# Anderson's bound from overlapping clusters, with boundary terms: one C–H σ bond and two C–N σ bonds of dimethylamine with the three bonds at N each 40° out of plane

Dimethylamine (C₂H₇N, SMILES CNC, with its heavy atoms numbered from the left), with the three bonds at N each 40° out of plane. Bond lengths in Å: C1–N, N–C3 1.45; C1–H5 1.10. We keep 6 electrons in 6 atom-centred combinations of RHF/6-31G orbitals, and freeze the other 20. They are 1 = sp(C1→N), 2 = sp(N→C1), 3 = sp(N→C3), 4 = sp(C3→N), 5 = sp(C1→H5), 6 = s(H5). Only the Coulomb integrals (pp|qq) and the larger exchange integrals (pq|pq) are kept, and the mean field of the others is included in h. Off-diagonal elements of h that are smaller than 40 millihartree are dropped.

H = Σ h_pq E_pq + ½ Σ (pq|rs) (E_pq E_rs − δ_qr E_ps), where E_pq = a†_p↑ a_q↑ + a†_p↓ a_q↓. It is defined by these rounded integrals, in units of 10 millihartree, with h_pq = h_qp and (pq|rs) = (qp|rs) = (rs|pq). Any others are zero.
h11 = −267, h22 = −293, h33 = −286, h44 = −222, h55 = −255, h66 = −198, h12 = −43, h13 = −10, h14 = −10, h15 = −8, h23 = −9, h24 = −11, h25 = −5, h26 = −4, h34 = −43, h35 = −6, h45 = −5, h56 = −42
(11|11) = 78, (11|22) = 50, (11|33) = 40, (11|44) = 32, (11|55) = 64, (11|66) = 37, (22|22) = 90, (22|33) = 75, (22|44) = 40, (22|55) = 37, (22|66) = 25, (33|33) = 90, (33|44) = 50, (33|55) = 32, (33|66) = 24, (44|44) = 78, (44|55) = 29, (44|66) = 26, (55|55) = 79, (55|66) = 49, (66|66) = 84
(15|15) = 6, (23|23) = 7

Proved bounds are rounded outwards, and the gaps between them come from the printed numbers. Means, estimates and other approximate numbers below are rounded one at a time, so a list of them can miss its exact total in the last digit, and one that shows as zero may just be small. The bounds and gains that are used to compare choices come from unrounded coefficients, so a proof with rounded ones can differ from them. Choices that are combined are tuned again together, so their gains do not simply add.

The aim is to bound the lowest energy E of 6 electrons from below. If H is a sum of terms H_c on small clusters, and each has the lowest level e_c, then every H_c − e_c is a sum of squares, and E ≥ Σ e_c. Let z1 = E_11 − 1 be the excess of electrons in orbital 1, S1 its spin, T12 = E_12 + E_21 a hop and P12 = (E_12² + E_21²)/2 a pair hop, and so on.

## A trial state

For an upper bound use a Gutzwiller state ψ. Start from the determinant with these molecular orbitals, given as unnormalized combinations of orbitals 1 to 6:
two electrons in each of (36, 50, −1, 1, 1, −2), (1, −1, 50, 37, 1, −2) and (0, 0, 1, 0, 47, 50)
Expand it in occupations of the original orbitals, and multiply each term by g_p for every doubly occupied p, with g = (1, 0.7, 0.7, 0.95, 1, 0.7).
Summing exactly over its determinants gives ⟨z⟩ ≈ (−0.12, 0.12, 0.12, −0.12, 0.10, −0.09) and E ≤ −1131.44.

## Making H short-ranged

Choose a few clusters so that every hop and exchange integral lies in one, preferring those whose couplings are strong and share an orbital: A = {1, 2, 3, 4}, B = {1, 2, 5, 6} and C = {1, 3, 4, 5}. We allow at most three clusters of four orbitals, and stop sooner if an extra one would add little in that respect.
In terms of the z, H has the constant −917.5, the linear terms −8 z1 − 24.5 z2 − 23.5 z3 − 6 z4 − 7.5 z5 + 5 z6, and the repulsion ½ Σ J_pq z_p z_q, with J_pq = (pp|qq) − ½ (pq|pq) for p ≠ q and J_pp = (pp|pp). An exchange integral also contributes (pq|pq)(P_pq − 2 S_p·S_q). The repulsion reaches beyond the clusters, so split it into a part that fits inside them and a long-ranged part W(z) that is a sum of squares when the charges add up to zero. The more is kept inside, the less is lost with W. Tuned numerically for clusters that share each term equally, and rounded, the part inside is
4.1 z1² − 8.5 z2² + 35.6 z3² + 30.6 z4² + 3.2 z5² + 17.7 z6² − 38.3 z1 z2 − 3.9 z1 z3 − 10 z1 z4 + 2.7 z1 z5 − 8.5 z1 z6 + 9.2 z2 z3 − 20.2 z2 z4 − 39 z2 z5 − 38.1 z2 z6 + 32.5 z3 z4 − 4.7 z3 z5 − 9.5 z4 z5 − 11.5 z5 z6
Exact elimination shows that the rest, W, is nonnegative for charges that add up to zero. So W(z − m) ≥ 0 for m = (−0.1, 0.1, 0.1, −0.1, 0.1, −0.1), which is near ⟨z⟩ and has the same sum as z. Dropping that square leaves W(z) − W(z − m), which has at most a constant and terms that are linear in z. Since Σ z = 0, we can also take a tuned chemical potential μ = 0.1 from every linear term and put it in the constant, which matters because the number of electrons in a cluster is not fixed. Then
H ≥ −917.51 − 4.78 z1 − 21.23 z2 − 20.36 z3 − 2.96 z4 − 4.8 z5 + 7.65 z6 + 4.1 z1² − 8.5 z2² + 35.6 z3² + 30.6 z4² + 3.2 z5² + 17.7 z6² − 38.3 z1 z2 − 3.9 z1 z3 − 10 z1 z4 + 2.7 z1 z5 − 8.5 z1 z6 + 9.2 z2 z3 − 20.2 z2 z4 − 39 z2 z5 − 38.1 z2 z6 + 32.5 z3 z4 − 4.7 z3 z5 − 9.5 z4 z5 − 11.5 z5 z6 − 43 T12 − 10 T13 − 10 T14 − 8 T15 − 12 S1·S5 + 6 P15 − 9 T23 − 14 S2·S3 + 7 P23 − 11 T24 − 5 T25 − 4 T26 − 43 T34 − 6 T35 − 5 T45 − 42 T56

## Equal shares

Divide each term about equally among the clusters that contain it:
HA = −1.6 z1 − 10.6 z2 − 10.2 z3 − 1.5 z4 + 1.4 z1² − 4.3 z2² + 17.8 z3² + 15.3 z4² − 19.1 z1 z2 − 21.5 T12 − 1.9 z1 z3 − 5 T13 − 5 z1 z4 − 5 T14 + 9.2 z2 z3 − 9 T23 − 14 S2·S3 + 7 P23 − 20.2 z2 z4 − 11 T24 + 16.3 z3 z4 − 21.5 T34
HB = −1.6 z1 − 10.63 z2 − 2.4 z5 + 7.65 z6 + 1.4 z1² − 4.2 z2² + 1.6 z5² + 17.7 z6² − 19.2 z1 z2 − 21.5 T12 + 1.4 z1 z5 − 4 T15 − 6 S1·S5 + 3 P15 − 8.5 z1 z6 − 39 z2 z5 − 5 T25 − 38.1 z2 z6 − 4 T26 − 11.5 z5 z6 − 42 T56
HC = −1.58 z1 − 10.16 z3 − 1.46 z4 − 2.4 z5 + 1.3 z1² + 17.8 z3² + 15.3 z4² + 1.6 z5² − 2 z1 z3 − 5 T13 − 5 z1 z4 − 5 T14 + 1.3 z1 z5 − 4 T15 − 6 S1·S5 + 3 P15 + 16.2 z3 z4 − 21.5 T34 − 4.7 z3 z5 − 6 T35 − 9.5 z4 z5 − 5 T45

| cluster | lowest level, rounded down, with its three best numbers of electrons |
| --- | --- |
| A | −74.29 with 4 (singlet); −67.91 with 5 (doublet); −74.26 with 6 (singlet) |
| B | −107.15 with 4 (singlet); −107.19 with 7 (doublet); −105.38 with 8 (singlet) |
| C | −40.17 with 3 (doublet); −40.14 with 4 (singlet); −40.15 with 5 (doublet) |

So E ≥ −917.51 − 74.29 − 107.19 − 40.17 = −1139.16.

## Where the clusters disagree

The bound can be low because we dropped a square, or because the separate ground states of the clusters fail to fit together into one state of all the electrons. To fit, they must at least agree about the orbitals that they share. We compare seven types of operator on those orbitals: charges, squared charges, products of charges, hops, spin couplings, pair hops and hops times charges, by which we mean (z_p + z_q) T_pq. Here are the means in those ground states, for up to three operators of each type, on which they differ most.

| operator | in each cluster | in ψ |
| --- | --- | --- |
| z1 | −0.04 in A, 0.99 in B, −0.48 in C | −0.12 |
| z2 | 0.06 in A, 1.00 in B | 0.12 |
| z5 | 0.60 in B, −0.45 in C | 0.10 |
| z1² | 0.42 in A, 0.99 in B, 0.52 in C | 0.42 |
| z2² | 0.43 in A, 1.00 in B | 0.42 |
| z5² | 0.60 in B, 0.48 in C | 0.42 |
| z1 z2 | −0.41 in A, 0.99 in B | −0.42 |
| T12 | 1.91 in A, 0.00 in B | 1.95 |
| S1·S2 | −0.42 in A, 0.00 in B | −0.43 |
| P12 | 0.39 in A, 0.00 in B | 0.40 |
| T13 | −0.22 in A, 0.26 in C | 0.01 |
| S1·S3 | −0.04 in A, 0.00 in C | 0.00 |
| z1 z4 | −0.08 in A, 0.09 in C | 0.01 |
| (z1 + z4) T14 | 0.07 in A, −0.04 in C | −0.01 |
| z1 z5 | 0.59 in B, −0.04 in C | −0.01 |
| T15 | 0.13 in B, 1.07 in C | 0.06 |
| S1·S5 | 0.00 in B, −0.03 in C | 0.00 |
| P15 | 0.00 in B, 0.04 in C | 0.00 |
| (z1 + z5) T15 | 0.13 in B, −0.92 in C | 0.00 |
| (z3 + z4) T34 | −0.01 in A, −0.07 in C | 0.00 |

Adding x times an operator to one cluster and taking it from another leaves the sum unchanged. To first order it raises the bound by x times the difference of the means, so it should be added where its mean is larger. But that holds only until another level of a cluster becomes its lowest, which can be almost at once, as tuning μ tends to leave two levels nearly tied. So the means are only a guide. Even operators that aren't in H can be moved.

Here is the bound when some types of operator may be moved in the best way, with μ and the split of the repulsion tuned again each time (computed, not proved). With exactly equal shares it is about −1139.01, and all the types together would give about −1133.10. To find which of them matter, add them one at a time, best first. Stop at four, or once all the rest would gain less than 1 millihartree or 8% of the remaining gap to the upper bound. Besides rounding, two things can make a proof fall short of these bounds: its tuning favours small coefficients, and leaves W a safety margin.

Alone: charges, −1138.59; squared charges, −1138.88; products of charges, −1138.50; hops, −1136.27; spin couplings, −1138.72; pair hops, −1138.94; hops times charges, −1138.62. Take the hops.

Adding next: charges, −1135.59; squared charges, −1136.16; products of charges, −1135.86; spin couplings, −1135.45; pair hops, −1135.81; hops times charges, −1135.74. Take the spin couplings.

Adding next: charges, −1134.62; squared charges, −1135.12; products of charges, −1134.77; pair hops, −1135.04; hops times charges, −1134.96. Take the charges.

Adding next: squared charges, −1134.30; products of charges, −1133.86; pair hops, −1133.98; hops times charges, −1134.56. Take the products of charges.

## A second bound

Tuned again for that choice, and rounded, the part inside is
4.2 z1² + 13.7 z2² + 38.3 z3² + 30.3 z4² + 2 z5² + 24.7 z6² − 16.1 z1 z2 − 1.5 z1 z3 − 11.5 z1 z4 − 11.3 z1 z5 − 15.1 z1 z6 + 33.5 z2 z3 − 31.8 z2 z5 − 23.6 z2 z6 + 34.6 z3 z4 − 12.2 z3 z5 − 17.2 z4 z5 − 5.8 z5 z6
Exact elimination shows that the new W is also nonnegative for charges that add up to zero. With the same m, and μ = 4.5,
H ≥ −917.5 − 11.03 z1 − 27.53 z2 − 26.53 z3 − 9.03 z4 − 10.53 z5 + 1.97 z6 + 4.2 z1² + 13.7 z2² + 38.3 z3² + 30.3 z4² + 2 z5² + 24.7 z6² − 16.1 z1 z2 − 1.5 z1 z3 − 11.5 z1 z4 − 11.3 z1 z5 − 15.1 z1 z6 + 33.5 z2 z3 − 31.8 z2 z5 − 23.6 z2 z6 + 34.6 z3 z4 − 12.2 z3 z5 − 17.2 z4 z5 − 5.8 z5 z6 − 43 T12 − 10 T13 − 10 T14 − 8 T15 − 12 S1·S5 + 6 P15 − 9 T23 − 14 S2·S3 + 7 P23 − 11 T24 − 5 T25 − 4 T26 − 43 T34 − 6 T35 − 5 T45 − 42 T56

Letting the hops, spin couplings, charges and products of charges move, and rounding, gives
HA = −4.5 z1 − 16.8 z2 − 1.5 z3 + 4.4 z4 + 1.4 z1² + 6.8 z2² + 19.1 z3² + 15.2 z4² − 16.7 z1 z2 − 33.5 T12 − 0.7 z1 z3 − 9.5 T13 − 6.3 S1·S3 − 20.1 z1 z4 − 8.9 T14 + 33.5 z2 z3 − 9 T23 − 14 S2·S3 + 7 P23 − 11 T24 + 17.3 z3 z4 − 15.4 T34 − 7.3 S3·S4
HB = −8.5 z1 − 10.73 z2 − 8.2 z5 + 1.97 z6 + 1.4 z1² + 6.9 z2² + z5² + 24.7 z6² + 0.6 z1 z2 − 9.5 T12 − 9.1 z1 z5 − 7.8 T15 − 12 S1·S5 + 3 P15 − 15.1 z1 z6 − 31.8 z2 z5 − 5 T25 − 23.6 z2 z6 − 4 T26 − 5.8 z5 z6 − 42 T56
HC = 1.97 z1 − 25.03 z3 − 13.43 z4 − 2.33 z5 + 1.4 z1² + 19.2 z3² + 15.1 z4² + z5² − 0.8 z1 z3 − 0.5 T13 + 6.3 S1·S3 + 8.6 z1 z4 − 1.1 T14 − 2.2 z1 z5 − 0.2 T15 + 3 P15 + 17.3 z3 z4 − 27.6 T34 + 7.3 S3·S4 − 12.2 z3 z5 − 6 T35 − 17.2 z4 z5 − 5 T45

| cluster | lowest level, rounded down, with its three best numbers of electrons |
| --- | --- |
| A | −77.53 with 3 (doublet); −77.45 with 4 (singlet); −72.63 with 6 (singlet) |
| B | −86.65 with 4 (singlet); −86.64 with 5 (doublet); −86.6 with 7 (doublet) |
| C | −52.36 with 4 (singlet); −52.35 with 5 (doublet); −52.4 with 6 (singlet) |

So E ≥ −917.5 − 77.53 − 86.65 − 52.4 = −1134.08.

The lower bound is at most 2.64 below the upper bound. Evaluating each nonnegative part in ψ shows where that slack lies.

| part | slack |
| --- | --- |
| the dropped square W(z − m) | 0.00 |
| cluster A, above its lowest level | 0.90 |
| cluster B, above its lowest level | 0.51 |
| cluster C, above its lowest level | 1.22 |
| rounding of the total and of the rows above | 0.01 |

## Result

So −1134.08 ≤ E ≤ −1131.44 is proved for this Hamiltonian. The window is 2.64 wide (about 26 millihartree). Diagonalizing in floating point gives E ≈ −1132.36, which isn't part of the proof.